A moment bootstrap for the spinless t–V model on the dimerized zigzag ladder at n = 1/2

Spinless fermions move on an infinite one-dimensional lattice with sites A and B in each cell. Each cell's bonds, with the far end's cell offset in brackets, are of three types:
  α (strong): A–B, with t = 1, V = 6
  β (weak): B–A(1), with t = 0.8, V = 4.8
  γ (second neighbours): A–A(1), B–B(1), with t = −0.5, V = 3
Each site has four bonds.

  H = Σ_bonds [−t T_ij + V q_i q_j],

with T_ij = c†_i c_j + h.c. and q_i = n_i − ½. There are n = 1/2 fermions per site, or 1 per cell, and e is the ground-state energy per site. Which families of operators raise the lower bound on e most?

Bounds on e are rounded outwards (lower ones down, upper ones up), and a tiny safety margin can shift even round values. Gaps and percentages come from the rounded bounds.

For any operators O_a, the matrix ⟨O_a† O_b⟩ is positive semidefinite. The expectation values (moments) of a ground state averaged over the symmetries of H obey this. So the least energy of all symmetric moments that do, and that have the given density, is a lower bound, which a sum of squares certifies. Sites are named by position, so B1 is site B of cell 1. The equation of motion
  [c(A1), H] = 0.5 [c(A0) + c(A2)] − 0.8 c(B0) − c(B1) + 3 [q(A0) + q(A2)] c(A1) + 4.8 q(B0) c(A1) + 6 q(B1) c(A1)
suggests which O to try.

Positive density matrices on single bonds, kept throughout, give e ≥ −3.500001. At that optimum the amplitudes g = ⟨c†_i c_j⟩ around a site have Σg² = 4 × 0.500² ≈ 1.000, above Pauli's limit ⟨n⟩(1 − ⟨n⟩) = 0.500 × 0.500 ≈ 0.250. Operators are taken from windows: those of radius 0 to 5, counted in bonds, around the site A0 hold 1, 5, 9, 13, 17 and 21 sites. Taking as O every c_i and c†_i in the largest window gives −2.684365. With windows of radius 0, 1, 2, 3 and 5 this bound is −3.500001, −2.726145, −2.692071, −2.686358 and −2.684365.

Upper bounds come from trial states. Uncorrelated sites, filled at random, have energy 0. A Hartree–Fock state with about equal densities on all sites gives e ≤ −1.279130. A matrix-product state of bond dimension 16 gives e ≤ −1.289295. A gap is the distance from a lower bound to −1.289295, relative to the energy 1.289295 gained over the uncorrelated sites.

Each round now tries every remaining family and keeps the best. One-site operators fill the window of radius 5, and the others that of radius 4, which has 31 bonds. Here a pair i, j is a bond; a triple i, j, k is any three connected sites; l is two bonds from i. Adjoints are included. The 6-site ρ is the density matrix of the sites A0 B0 A1 B1 A2 B2. A ground state also has ⟨[H, O]⟩ = 0, which is tried for number-conserving O of low degree whose equation needs no new moments. Each entry is the rise of the rounded lower bound, in percent of the distance 1.395070 from −2.684365 to the upper bound, and 0 stands for anything under 0.05.
family | new moments at first | round 1 | round 2
{n_i, c†_i c_j} | 229 | 95.2 | 0.2
c_i c_j | 73 | 41.9 | 0
q_i c_j | 371 | 98.6 | 0.3
q_i q_j | 68 | 91.7 | 0
c_i c_j c_k | 299 | 91.7 | 0.2
c†_i c_l | 121 | 0 | 0
c_i c_l | 66 | 0 | 0
q_i c_l | 333 | 4.3 | 0.2
6-site ρ | 240 | 99.5 | kept
⟨[H, O]⟩ = 0 | 0 | no equations | 0
Most of what q_i c_j offered in round 1 is also supplied by 6-site ρ. Most of what {n_i, c†_i c_j} offered in round 1 is also supplied by 6-site ρ.

In the ladder each row adds to those above it. The last columns are some uncertified means at one optimum. Sums and limits use their unrounded values.
added | moments | largest matrix | seconds for this solve alone | lower bound | gap | T_ij on α | T_ij on β | q_i q_j on β | T_ij on γ | q_i q_j on γ | Σg² | Pauli's limit
bonds only | 7 | 2 | <0.1 | −3.500001 | 171% | 1.000 | 1.000 | −0.250 | −1.000 | −0.250 | 1.000 | 0.250
c_i | 34 | 21 | <0.1 | −2.684365 | 108% | 0.766 | 0.455 | −0.250 | −0.039 | −0.250 | 0.199 | 0.250
6-site ρ | 274 | 21 | 0.2 | −1.296202 | 0.54% | 0.936 | 0.197 | 0.013 | −0.003 | −0.032 | 0.229 | 0.250
q_i c_j | 588 | 83 | 0.9 | −1.291583 | 0.18% | 0.947 | 0.167 | 0.018 | −0.003 | −0.031 | 0.231 | 0.250
all the others at once | 2382 | 169 | 11 | −1.290097 | 0.062% | 0.956 | 0.151 | 0.021 | −0.002 | −0.031 | 0.234 | 0.250

From the bound −1.291583 after round 2, leaving out 6-site ρ costs 0.016607; q_i c_j costs 0.004619; c_i costs 0.002853.

Result: −1.290097 ≤ e ≤ −1.289295, a gap of 0.062%.